Bounds on the spin states of a linear σ bridge between a t₂g² ion with an empty e_g orbital and an e_g³ ion

The cluster has seven orbitals and seven electrons, with model parameters in eV:
- ion A: orbitals xz, yz, xy and z² at ε = 0.8, with z² raised by 1.5; U = 4, J = 0.8
- ligand L: orbital z at ε = 0; no interaction
- ion B: orbitals z² and x²−y² at ε = −3, with z² raised by 1; U = 4, J = 0.8
Each atom has Σ εᵢnᵢ + U Σ nᵢ↑nᵢ↓, plus Kanamori's (U − 5J/2)nᵢnⱼ − 2J Sᵢ·Sⱼ + J(c†ᵢ↑c†ᵢ↓cⱼ↓cⱼ↑ + h.c.) for each pair of its orbitals. The hopping −t Σσ (c†ᵢσ cⱼσ + h.c.) has t = 0.6 for A(z²)–L(z) and B(z²)–L(z).

E(S) is this finite model's lowest energy with total spin S, measured from 3.2 eV, the rounded minimum without hopping. Which spin is lowest, and how much of the Hilbert space does a proof need?

Bounds are rounded outwards (lower ones down, upper ones up, after a tiny safety margin that can shift even round values). Differences and percentages come from the printed numbers, and those marked ≤ are rounded up.

Write n(s) for an atom with n electrons and spin s. The atomic multiplets used below are
- A: 2(1) at 3.2; 2(0) at 4.8; 3(3/2) at 8.7; 3(1/2) at 11.1; 4(1) at 20; 4(0) at 21.6
- L: 0 for any filling
- B: 2(0) at −2.281 and 0.281; 3(1/2) at 0; 4(0) at 6

Sort the states of spin S into classes by the multiplet on each atom. If a state's parts have lengths xₖ, then ⟨H⟩ ≥ Σ fₖxₖ² − 2Σ τₖₗxₖxₗ, where fₖ is class k's atomic energy and τₖₗ, for l < k, is the norm of the hopping between two classes. So this comparison matrix's lowest eigenvalue bounds E(S) from below. H also conserves the parity of the electron count in each of {A(z²), L(z), B(z²)}, A(xz), A(yz), A(xy) and B(x²−y²), so each parity sector can have its own matrix, and E(S) is at least the least of their bounds. Numerically a lowest state lies in (odd, odd, even, odd, even) for S = 1/2 and 3/2. There the matrix has 34 classes for S = 1/2 and 22 classes for S = 3/2, of which the table lists the main ones.

class | A L B | f | τ to earlier rows, S = 1/2 | τ to earlier rows, S = 3/2 | x² at the bound, S = 3/2 | true weight
1 | 2(1) 2(0) 3(1/2) | 0 | – | – | 0.970 | 0.971
2 | 2(0) 2(0) 3(1/2) | 1.6 | – | no such state | – | –
3 | 3(3/2) 2(0) 2(0) | 3.219 | no such state | – | 0.0009 | 0.0004
4 | 3(3/2) 1(1/2) 3(1/2) | 5.5 | 0.693 to 1 | 0.693 to 1, 0.801 to 3 | 0.016 | 0.015
5 | 3(1/2) 2(0) 2(0) | 5.619 | – | no such state | – | –
6 | 3(3/2) 2(0) 2(0) | 5.781 | no such state | 0.281 to 4 | 0.00004 | 0.00001
7 | 2(1) 1(1/2) 4(0) | 6 | 0.600 to 1 | 0.600 to 1 | 0.009 | 0.009
8 | 2(0) 1(1/2) 4(0) | 7.6 | 0.600 to 2 | no such state | – | –
9 | 3(1/2) 1(1/2) 3(1/2) | 7.9 | 0.490 to 1, 0.849 to 2, 0.801 to 5 | 0.490 to 1 | 0.004 | 0.004
10 | 3(1/2) 2(0) 2(0) | 8.181 | 0.281 to 9 | no such state | – | –
11 | 3(3/2) 0(0) 4(0) | 11.5 | no such state | 0.849 to 4, 0.600 to 7 | 0.0002 | 0.0001
12 | 3(1/2) 0(0) 4(0) | 13.9 | 0.600 to 7, 0.600 to 8, 0.849 to 9 | no such state | – | –
13 | 4(1) 0(0) 3(1/2) | 16.8 | 0.672 to 4, 0.475 to 9 | 0.672 to 4, 0.475 to 9 | 0.00005 | 0.00004
14 | 4(0) 0(0) 3(1/2) | 18.4 | 0.823 to 9 | no such state | – | –
the rest | … | … | … | … | <0.0001 | <0.0001

With their entries unrounded, the whole matrices' lowest eigenvalues are at least −0.17663 and −0.17889. Next, keep all states below a cut in f. Alone they give an upper bound. Keeping their coupling to the rest, whose own block is replaced by floors from its comparison matrix, gives a lower bound. For S = 3/2 the cuts keep 4, 18, 54, 108 and 262 of 392 states. The last row is a verified diagonalization, and the others took 4.8 s in all.

method | E(1/2) | E(3/2)
classes by charge alone | ≥ −0.2840 | ≥ −0.2835
classes by multiplet | ≥ −0.1767 | ≥ −0.1789
classes by multiplet and parity | ≥ −0.1767 | ≥ −0.1789
cut at 1 eV | [−0.177, 0.001] | [−0.179, 0.001]
cut at 3 eV | [−0.177, 0.001] | [−0.179, 0.001]
cut at 6 eV | [−0.1766, −0.0859] | [−0.1760, −0.0871]
cut at 10 eV | [−0.1746, −0.1729] | [−0.1760, −0.1738]
cut at 16 eV | [−0.1746, −0.1738] | [−0.1760, −0.1751]
all states | [−0.17453, −0.17452] | [−0.17592, −0.17591]

For S = 3/2 the multiplet bound in the sector shown misses the last row's upper end by 0.00298 eV, or 1.7% of |E(3/2)|, which measures the gain from hopping. Making the true state's couplings between classes all negative changes nothing, so the slack comes from its parts not attaining the norms and floors. The ground state is a quartet, as the same diagonalization puts the spins not shown at or above 0.431 eV, and the doublet is 1.38 to 1.40 meV higher. Given its upper bound, the rows down to the cut at 10 eV already exclude the other spin shown.

With every hopping scaled, the bound by multiplet and parity and a Lanczos vector give these brackets.

factor | E(1/2) | E(3/2) | width/|E(3/2)|
0.25 | [−0.01110, −0.01109] | [−0.01111, −0.01109] | ≤0.19%
0.5 | [−0.04435, −0.04421] | [−0.04450, −0.04430] | 0.45%
1.5 | [−0.396, −0.384] | [−0.406, −0.391] | 3.8%
2 | [−0.700, −0.666] | [−0.725, −0.685] | 5.8%